Handy–Bessis bounds for the potential −3/r + 3r² inside a hard wall at r = 6 (three dimensions, ℓ = 0)

A particle in three dimensions has H = ½p² + V(r) inside a hard wall at r = 6, with V = −3/r + 3r² and ħ = m = 1. Its angular momentum is ℓ = 0. Bound the lowest level of this sector, E₀.

Bounds, including derived ones, are rounded outwards (lower ones down, upper ones up). Widths and widening factors come from the printed numbers.

The reduced radial function u obeys −0.5u″ + Uu = Eu, with U = V, and vanishes at the origin like r. The lowest state has no node, so μₜ = ∫rᵗ Gu dr, with G = r, are the moments of a positive measure. For a test function Gh, (H − E)Gh = GR with
  R = −0.5h″ − r⁻¹h′ + (3r² − 3r⁻¹ − E)h.
At E = E₀, ∫GRu dr = −σh(6), where σ = 0.5r |u′| at r = 6. Taking h = rᵗ gives
  3μₜ₊₂ − Eμₜ − 3μₜ₋₁ − 0.5t(t + 1)μₜ₋₂ + σ·6ᵗ = 0
With μ₀ = 1, in terms of E, μ₁, μ₋₁ and μ₂,
  σ = E + 3μ₋₁ − 3μ₂
  μ₃ = (3 − 6E + Eμ₁ − 17μ₋₁ + 18μ₂)/3
  μ₄ = (3 − 36E + 3μ₁ − 108μ₋₁ + 108μ₂ + Eμ₂)/3
  μ₅ = (−645E − 6E² + 18μ₁ + E²μ₁ − 1944μ₋₁ − 17Eμ₋₁ + 1953μ₂ + 18Eμ₂)/9

Their Hankel matrix must be positive, also when weighted by 6r⁻¹ − 1. For instance,
  μ₁μ₃ − μ₂² = (3μ₁ − 6Eμ₁ + Eμ₁² + 18μ₁μ₂ − 17μ₁μ₋₁ − 3μ₂²)/3 ≥ 0
  μ₂μ₄ − μ₃² = (−9 + 36E − 36E² − 6Eμ₁ + 12E²μ₁ − 99μ₂ + 108Eμ₂ + 102μ₋₁ − 204Eμ₋₁ − E²μ₁² + 9μ₁μ₂ − 36Eμ₁μ₂ + 34Eμ₁μ₋₁ + 3Eμ₂² + 288μ₂μ₋₁ − 289μ₋₁²)/9 ≥ 0
Where that fails, some h has R > 0 and is not negative at a wall, which the integral above forbids at E₀. At E = −5.6,
  h = r⁴ − 4r³ + 6.4r² − 4.84r + 1.6
  h′ = 4r³ − 12r² + 12.8r − 4.84
  h″ = 12r² − 24r + 12.8
  R = 3r⁶ − 12r⁵ + 24.8r⁴ − 39.92r³ + 42.64r² − 22.304r + 4.28 + 0.04r⁻¹
R is positive for 0 < r < 6, with minimum 0.090 at r ≈ 0.537. As h > 0 too, the local energy E + R/h exceeds E, and E₀ > −5.6 (Barta).
At E = −3.84,
  h = r⁶ − 8r⁵ + 28r⁴ − 56r³ + 69r² − 50.1r + 16.65
  h′ = 6r⁵ − 40r⁴ + 112r³ − 168r² + 138r − 50.1
  h″ = 30r⁴ − 160r³ + 336r² − 336r + 138
  R = 3r⁸ − 24r⁷ + 87.84r⁶ − 201.72r⁵ + 317.52r⁴ − 329.34r³ + 202.91r² − 63.384r + 7.236 + 0.15r⁻¹
R is positive for 0 < r < 6, with minimum 0.030 at r ≈ 0.395. Also h > 0, so E₀ > −3.84.
At E = −2,
  h = −r⁴ + 12r³ − 40r² + 53r − 24.3
  h′ = −4r³ + 36r² − 80r + 53
  h″ = −12r² + 72r − 80
  R = −3r⁶ + 36r⁵ − 122r⁴ + 186r³ − 178.9r² + 154r − 87.6 + 19.9r⁻¹
R is positive for 0 < r < 6, with minimum 0.58 at r ≈ 0.588. Here h(6) = 149.7, and h changes sign at r ≈ 1.07. Kept only where h < 0, so that hR < 0, the test function is a trial state of energy below E, so E₀ < −2.
At E = −3.54,
  h = −r⁶ + 13r⁵ − 62r⁴ + 155r³ − 223r² + 178.5r − 62.2
  h′ = −6r⁵ + 65r⁴ − 248r³ + 465r² − 446r + 178.5
  h″ = −30r⁴ + 260r³ − 744r² + 930r − 446
  R = −3r⁸ + 39r⁷ − 189.54r⁶ + 514.02r⁵ − 906.48r⁴ + 1075.2r³ − 821.02r² + 370.89r − 86.688 + 8.1r⁻¹
R is positive for 0 < r < 6, with minimum 0.30 at r ≈ 0.853. Here h(6) = 540.8, and h changes sign at r ≈ 1.34, so E₀ < −3.54.
The table has the best bounds found as more moments are used, each with an exactly checked h. Diagonalization guides the search for E. The interval's width is relative to the first excitation energy in this sector, E₁ − E₀ ≈ 7.36.

moments up to | matrix size | E₀ | width | seconds
r² | 2 | none | — | 0.01
r⁴ | 3 | [−17.4, 26.2] | 5.9 | 0.07
r⁶ | 4 | [−5.1, −2.6] | 0.34 | 0.05
r⁸ | 5 | [−3.80, −3.58] | 0.030 | 0.04
r¹⁰ | 6 | [−3.707, −3.678] | 0.0039 | 0.05
r¹² | 7 | [−3.6951, −3.6925] | 3.5×10⁻⁴ | 0.05
r¹⁴ | 8 | [−3.69420, −3.69404] | 2.2×10⁻⁵ | 0.06
r¹⁶ | 9 | [−3.694136, −3.694110] | 3.5×10⁻⁶ | 0.08
r²⁰ | 11 | [−3.69412512, −3.69412506] | 8.2×10⁻⁹ | 0.1

With moments up to r⁸: without the matrix weighted by 6r⁻¹ − 1, only E₀ ≥ −3.80 is found. Leaving out the sign of σ widens the interval to [−4.3, −3.58], by a factor of 3.3.

Let E* be the lowest level for ℓ = 1. With test functions r² h, and now μₜ = ∫rᵗ r² u dr and σ = 0.5r² |u′| at r = 6,
  R = −0.5h″ − 2r⁻¹h′ + (3r² − 3r⁻¹ − E)h
  3μₜ₊₂ − Eμₜ − 3μₜ₋₁ − 0.5t(t + 3)μₜ₋₂ + σ·6ᵗ = 0
  σ = E + 3μ₋₁ − 3μ₂
  μ₃ = (3 − 6E + Eμ₁ − 16μ₋₁ + 18μ₂)/3
  μ₄ = (5 − 36E + 3μ₁ − 108μ₋₁ + 108μ₂ + Eμ₂)/3
At E = 2,
  h = r⁴ − 8r³ + 24.4r² − 33.6r + 17.7
  h′ = 4r³ − 24r² + 48.8r − 33.6
  h″ = 12r² − 48r + 48.8
  R = 3r⁶ − 24r⁵ + 71.2r⁴ − 87.8r³ + 14.3r² + 66r − 56.6 + 14.1r⁻¹
R is positive for 0 < r < 6, with minimum 0.0077 at r ≈ 1.42. Also h > 0, so E* > 2.
At E = 2.3,
  h = r⁶ − 9r⁵ + 30r⁴ − 38.5r³ − 9.5r² + 68.7r − 47.24
  h′ = 6r⁵ − 45r⁴ + 120r³ − 115.5r² − 19r + 68.7
  h″ = 30r⁴ − 180r³ + 360r² − 231r − 19
  R = 3r⁸ − 27r⁷ + 87.7r⁶ − 97.8r⁵ − 97.5r⁴ + 384.65r³ − 424.37r² + 216.99r − 49.948 + 4.32r⁻¹
R is positive for 0 < r < 6, with minimum 0.024 at r ≈ 1.57. Here h(6) = 7258.96, and h changes sign at r ≈ 1.81, so E* < 2.3.
Moments up to r²⁰ put E* in [2.2145534, 2.2145556], and E* − E₀ in [5.90867846, 5.90868072].